Free energy of a sixteen-vertex model on the square lattice

Each edge of the infinite square lattice is empty (0) or carries a bond (1). A vertex has Boltzmann weight 3 with two bonds at a right angle or three bonds; 2 with four bonds; and is otherwise forbidden. Bound κ = lim Z^(1/N), where Z sums these weights on a rectangle of N vertices, with the outgoing edges free. The free energy per vertex is −kT ln κ.

Bounds are rounded outwards (lower ones down, upper ones up), and the gaps between them come from the printed numbers.

Let λₙ and μₙ be the growth factors of Z per row on an open strip and on a cylinder, with rows of n vertices. Building Z column by column instead uses a matrix S that is symmetric, because the weights are mirror symmetric. Rayleigh's principle for S, with half of a strip as trial vector, gives κ^(n−m) ≥ λₙ/λₘ for even m < n, and tr Sⁿ gives κⁿ ≤ μₙ for even n (Calkin–Wilf).

Each growth factor is the top eigenvalue of a transfer matrix T, in which a row stands for the n edges that lead to the next. Rows equivalent under spatial symmetry form one class. Entry (i, j) sums the weights of all rows of class j that can follow one of class i. Rows that are forbidden, or that nothing can follow, are left out.

With no vertices a row is one free edge, so λ₀ = 2.
Strip of 1, on 0, 1: T = [0 9; 9 8], so λ₁ = 4 + √97 ≈ 13.849.
Strip of 2, on 00, 01, 11: T = [0 0 45; 0 45 39; 45 78 34] has the characteristic factor x³ − 79x² − 3537x + 91125, so λ₂ ≈ 104.50.
Cylinder of 2, joined both ways round, on 00, 01, 11: T = [0 0 27; 0 27 24; 27 48 22] has the characteristic factor x³ − 49x² − 1287x + 19683, so μ₂ ≈ 64.261.
Strip of 3, on 000, 001, 010, 011, 101, 111: T = [0 0 0 0 0 216; 0 0 0 216 0 189; 0 0 0 0 216 180; 0 216 0 180 189 159; 0 0 216 378 0 165; 216 378 180 318 165 140] maps (4, 6, 6, 9, 9, 14) to (3024, 4590, 4464, 6843, 7008, 10519), so 4464/6 ≤ λ₃ ≤ 7008/9. Numerically, λ₃ ≈ 759.38.
Cylinder of 3, on 000, 001, 011, 111: T = [0 0 0 108; 0 0 108 90; 0 108 180 75; 108 270 225 62] maps (8, 12, 18, 27) to (2916, 4374, 6561, 9828), so 9828/27 ≤ μ₃ ≤ 6561/18. Numerically, μ₃ ≈ 364.33.
Strip of 4, on 0000, 0001, 0010, 0011, 0101, 0110, 0111, 1001, 1011, 1111: T = [0 0 0 0 0 0 0 0 0 1053; 0 0 0 0 0 0 1053 0 0 918; 0 0 0 0 0 0 0 0 1053 891; 0 0 0 1053 0 0 891 0 918 783; 0 0 0 0 1053 0 891 0 918 774; 0 0 0 0 0 0 0 1053 1782 765; 0 1053 0 891 891 0 765 918 1557 669; 0 0 0 0 0 1053 1836 0 0 801; 0 0 1053 918 918 891 1557 0 801 681; 1053 1836 1782 1566 1548 765 1338 801 1362 586] maps (4, 6, 6, 9, 9, 9, 14, 9, 14, 21) to (22113, 34020, 33453, 51246, 51057, 50490, 77175, 52002, 78174, 118146), so 77175/14 ≤ λ₄ ≤ 52002/9. Numerically, λ₄ ≈ 5608.9.
Cylinder of 4, on 0000, 0001, 0011, 0101, 0111, 1111: T = [0 0 0 0 0 567; 0 0 0 0 567 486; 0 0 567 0 972 423; 0 0 0 567 972 414; 0 567 972 486 1260 366; 567 1944 1692 828 1464 322] maps (10, 15, 23, 23, 35, 53) to (30051, 45603, 69480, 69003, 105537, 161096), so 69003/23 ≤ μ₄ ≤ 45603/15. Numerically, μ₄ ≈ 3022.5.

Each eigenvalue lies between a Rayleigh quotient and the largest ratio (Tv)ᵢ/vᵢ of a positive vector (Collatz–Wielandt), and what follows uses those enclosures unrounded, or the exact values. The table skips some odd n, takes the best m, and gives the least gap so far in ln κ over the estimated entropy, Δ ≈ 0.950 per vertex.
n | m | κ ≥ | κ ≤ | gap/Δ | time
1 | 0 | 6.9244 | – | – | <0.01 s
2 | 0 | 7.2284 | 8.0164 | 11% | <0.01 s
3 | 2 | 7.2667 | – | 10% | <0.01 s
4 | 2 | 7.3261 | 7.4147 | 1.3% | <0.01 s
5 | 4 | 7.3339 | – | 1.2% | <0.01 s
6 | 4 | 7.3451 | 7.3580 | 0.18% | <0.01 s
8 | 6 | 7.3487 | 7.3509 | 0.032% | <0.01 s
10 | 8 | 7.34947 | 7.34982 | 0.0050% | 0.01 s
12 | 10 | 7.349607 | 7.349666 | 0.00085% | 0.05 s
14 | 12 | 7.349631 | 7.349642 | 0.00016% | 0.2 s
16 | 14 | 7.3496358 | 7.3496377 | 2.7×10⁻⁵% | 0.8 s

Parity matters here: λ₂/λ₁ = 7.546 exceeds κ and μ₃^(1/3) = 7.142 is below κ. The trial vector may also weight the states 0, 1 along each side of the strip: (2, 3) lifts √(λ₂/λ₀) from 7.228484 to 7.349562, and (2, 3) lifts √(λ₄/λ₂) from 7.326139 to 7.349623.

Altogether 1.99465076 ≤ ln κ ≤ 1.99465102. With all weights raised to the powers 1 ∓ 0.002, μ₁₆ gives κ ≤ 7.3342927 and κ ≤ 7.3650155. As ln κ is convex in that power, chords to κ ≥ 7.3496358 bound its slope, the mean log weight per vertex: 1.04489 ≤ ⟨ln w⟩ ≤ 1.04520. So the entropy has 0.94945 ≤ ln κ − ⟨ln w⟩ ≤ 0.94977.